Five particles with a logarithmic potential: the lowest level of each permutation symmetry

Five particles of equal mass move in the three-dimensional continuum at zero total momentum, with H = Σpᵢ²/2m + Σv(rᵢⱼ) over 10 pairs and v(r) = ln r. Units are ħ = m = 1. Functions of their positions are sorted by Young diagrams, from the symmetric [5] to the antisymmetric [1,1,1,1,1]. Bound the bottom E of the spectrum for each diagram. Which orderings follow?

Bounds and ranges are rounded outwards (lower ends down, upper ends up). Gaps come from the printed numbers.

Pairs. At zero total momentum H is the sum over pairs of ap² + v with a = 2/5 (Hall–Post), so an even pair is above that operator's lowest even level, and an odd pair above its lowest odd one. These are at least 0.586 and 1.182. On average, even pairs outnumber odd ones by the diagram's content, Σ(column − row).
Stars. H is also half the sum, over each choice of a central particle, of the others moving independently around it in ap² + v with a = 1/4 (Lévy-Leblond). They must fill its levels as if each column of the diagram were one kind of fermion. Let Fₙ be the sum of the lowest n states; labels such as 1p count the levels within a partial wave. A column of length n then contributes [(5 − n)Fₙ + nFₙ₋₁]/2. The lowest states are at or above 0.351 (1s) and 0.947 (1p ×3).
diagram | content | even, odd pairs | pairs: E ≥
[5] | 10 | 10, 0 | 5.86
[4,1] | 5 | 7.5, 2.5 | 7.35
[3,2] | 2 | 6, 4 | 8.24
[3,1,1] | 0 | 5, 5 | 8.84
[2,2,1] | −2 | 4, 6 | 9.43
[2,1,1,1] | −5 | 2.5, 7.5 | 10.33
[1,1,1,1,1] | −10 | 0, 10 | 11.82
Stars beat pairs for none of these; for [1,1,1,1,1] they give 2.5 F₄ ≥ 7.98.

Upper bounds come from one determinant for each column, a product that has exactly that symmetry because the columns fill nested sets of oscillator orbitals, the lowest being exp(−r²/2s), filled in the order x, y, z, xx, xy, xz, yy, …. With Q quanta, their internal kinetic energy is (Q + 6)/2s, and their potential energy is a sum of Talmi integrals Iₖ, the means of v in the densities r²ᵏ exp(−r²/2s). As v is concave in r², any tangent α + λr² lies above it, and that solvable problem bounds E from the same side (envelope theory). The gap to the best lower bound is relative to the trial state's kinetic energy.
diagram | Q | ⟨V⟩ | s | E ≤ | envelope: E ≤ | gap
[5] | 0 | 10I₀ | 0.6 | 6.10 | 7.94 | 4.8%
[4,1] | 1 | (15/2)I₀ + (5/2)I₁ | 0.7 | 7.70 | 9.49 | 7.0%
[3,2] | 2 | (23/4)I₀ + (7/2)I₁ + (3/4)I₂ | 0.8 | 9.10 | 10.82 | 17%
[3,1,1] | 2 | 5I₀ + 5I₁ | 0.8 | 9.20 | 10.82 | 7.2%
[2,2,1] | 3 | (7/2)I₀ + (11/2)I₁ + I₂ | 0.9 | 10.49 | 12.00 | 21%
[2,1,1,1] | 3 | (5/2)I₀ + (15/2)I₁ | 0.9 | 10.63 | 12.00 | 6.0%
[1,1,1,1,1] | 5 | (81/8)I₁ − (11/4)I₂ + (21/8)I₃ | 1.1 | 12.81 | 14.01 | 20%

What follows. The bounds order 19 of the 21 pairs of diagrams, through chains of these steps: [5] is below [4,1]; [4,1] is below [3,2] and [3,1,1]; [3,2] and [3,1,1] are below [2,2,1] and [2,1,1,1]; [2,2,1] and [2,1,1,1] are below [1,1,1,1,1]. The step from [5] to [4,1] costs between 1.25 and 1.84.